Exactly solvable pieces for the spin-5/2 Heisenberg model on the centred pyrochlore lattice, J = (−1/3, 1)

Spins 5/2 sit on the infinite centred pyrochlore lattice (an extra site inside every tetrahedron). Its 3D cell has six sites (A1 to A4, B1, B2), and A2(0,1,0) is A2 shifted by (0,1,0) cells. Each cell's 20 bonds form two symmetry classes:
class 1, J₁ = −1/3: A1–A2, A1–A2(0,1,0), A1–A3, A1–A3(1,0,0), A1–A4, A1–A4(0,0,−1), A2–A3, A2–A3(1,−1,0), A2–A4, A2–A4(0,−1,−1), A3–A4, A3–A4(−1,0,−1) (making a connected net)
class 2, J₂ = 1: A1–B1, A1–B2, A2–B1(0,−1,0), A2–B2, A3–B1(−1,0,0), A3–B2, A4–B1(0,0,1), A4–B2 (spokes, making a connected net)
H = Σ J Sᵢ·Sⱼ counts each bond once, with ħ = 1. Bound the ground-state energy per site, e.

Decimal bounds are rounded outwards (lower ones down, upper ones up). Gaps and percentages come from the printed numbers.

Let cₖ be the mean of ⟨S·S⟩ over class k. The classes have 2 and 4/3 bonds per site, so e = −(2/3)c₁ + (4/3)c₂. An operator inequality on a small piece, averaged over its symmetry copies, constrains c₁ and c₂ in any state. Minimizing e under such constraints gives a lower bound. A piece's sites are numbered as listed, and a sum of spins shares its letter with its quantum number.

Single bonds allow −35/4 ≤ c₁, c₂ ≤ 25/4, so e ≥ −95/6, with the optimum c = (25/4, −35/4).

Stars.
(a) On the four-arm star {B1, A1, A2(0,1,0), A3(1,0,0), A4(0,0,−1)}, K = S₂+S₃+S₄+S₅ and T = S₁+K give S₁·K = (1/2)T(T+1) − (1/2)K(K+1) − 35/8, with minimum −55/2 at (K, T) = (10, 15/2) (next −25 at (9, 13/2), then −45/2 at (8, 11/2)). Its four bonds of class 2 give 4c₂ ≥ −55/2, which the last optimum's −35 violates.
By c₁ ≤ 25/4 and (a), e = (2/3)(−c₁) + (1/3)(4c₂) ≥ −25/6 − 55/6 = −40/3, now at c = (25/4, −55/8).

Simplices gain nothing, as c = (25/4, −55/8) still satisfies all 4 inequalities kept for these pieces, which aren't listed here.

Complete multipartite pieces gain nothing, as c = (25/4, −55/8) still satisfies all 4 inequalities kept for these pieces, which aren't listed here.

Pieces with weighted inner bonds.
(b) On the bow tie {B1, A1, A4(0,0,−1), A2(0,1,0), A3(1,0,0)}, K = S₂+S₃, L = S₄+S₅, M = K+L and T = S₁+M give 2S₁·M + S₄·S₅ + S₂·S₃ = T(T+1) − M(M+1) + (1/2)L(L+1) + (1/2)K(K+1) − 105/4, with minimum −85/2 at (K, L, M, T) = (4, 4, 8, 11/2), (4, 5, 9, 13/2) and (5, 5, 10, 15/2) (next −83/2 at (3, 4, 7, 9/2) and (3, 5, 8, 11/2)), up to swapping like groups of sites. Its bonds 2–3, 4–5 (class 1) and 1–2, 1–3, 1–4, 1–5 (class 2), counted with their weights, give 2c₁ + 8c₂ ≥ −85/2, which the last optimum's −85/2 just meets.
They gain nothing, as c = (25/4, −55/8) still satisfies all 331 inequalities kept for these pieces. The others aren't listed here.

Trial states give upper bounds.
Put B1 and B2 down and A1, A2, A3 and A4 up in every cell. Then 0 of 12 and 8 of 8 bonds are antiparallel, so c = (25/4, −25/4) and e ≤ −25/2 = −12.5.
On each antiparallel bond, with i up and j down, now apply exp(−2iθ SˣᵢSʸⱼ), and write s = sin θ, u = cos θ. These gates commute, and a partner of spin S shortens a site's mean spin by u^(2S). Summing 2S over a site's partners gives m = 10 (A1, A2, A3, A4) and 20 (B1, B2). With g = uᵐ⁻¹, a gated bond's ⟨S·S⟩ is multiplied by gᵢgⱼ + s(gᵢ + gⱼ), and any other's by u^(2S) for each partner that its ends don't share:
  c₁ = (25/4)u¹⁰
  c₂ = −(25/4)u²⁸ − (25/4)su⁹ − (25/4)su¹⁹
At s = 0.06, c ≈ (6.1383, −6.6736) and e ≤ −12.9903.

Each row keeps the pieces above it, except in the last column. Gaps run from the exact fractions above to the −12.9903 of the gated state, relative to its magnitude.
pieces added | inequalities kept for these pieces (the strongest for each left side) | e ≥ | gap | e ≥ from these and single bonds
single bonds | 4 | −15.8334 | 22% | −15.8334
stars | 6 | −13.3334 | 2.6% | −13.3334
simplices | 4 | −13.3334 | 2.6% | −15.8334
complete multipartite pieces | 4 | −13.3334 | 2.6% | −15.8334
pieces with weighted inner bonds | 331 | −13.3334 | 2.6% | −13.3334
The last column also rests on:
  for pieces with weighted inner bonds, e = (−c₁) + (1/6)(2c₁ + 8c₂) ≥ −25/4 − 85/12 = −40/3
Of the inequalities kept in all rows together, 343 aren't printed above, as no bound in the table needs them.

So −13.3334 ≤ e ≤ −12.9903. The gated state leaves slack 0.1117 in c₁ ≤ 25/4 and 0.8056 in (a). Multiplied by 2/3 and 1/3, that is 22% and 78% of the gap of 0.3431. With e ≤ −12.9903, the inequalities above force c₁ ≥ 5.906; −6.875 ≤ c₂ ≤ −6.617. Separable pairs have c₂ ≥ −25/4, so there are entangled bonds in class 2.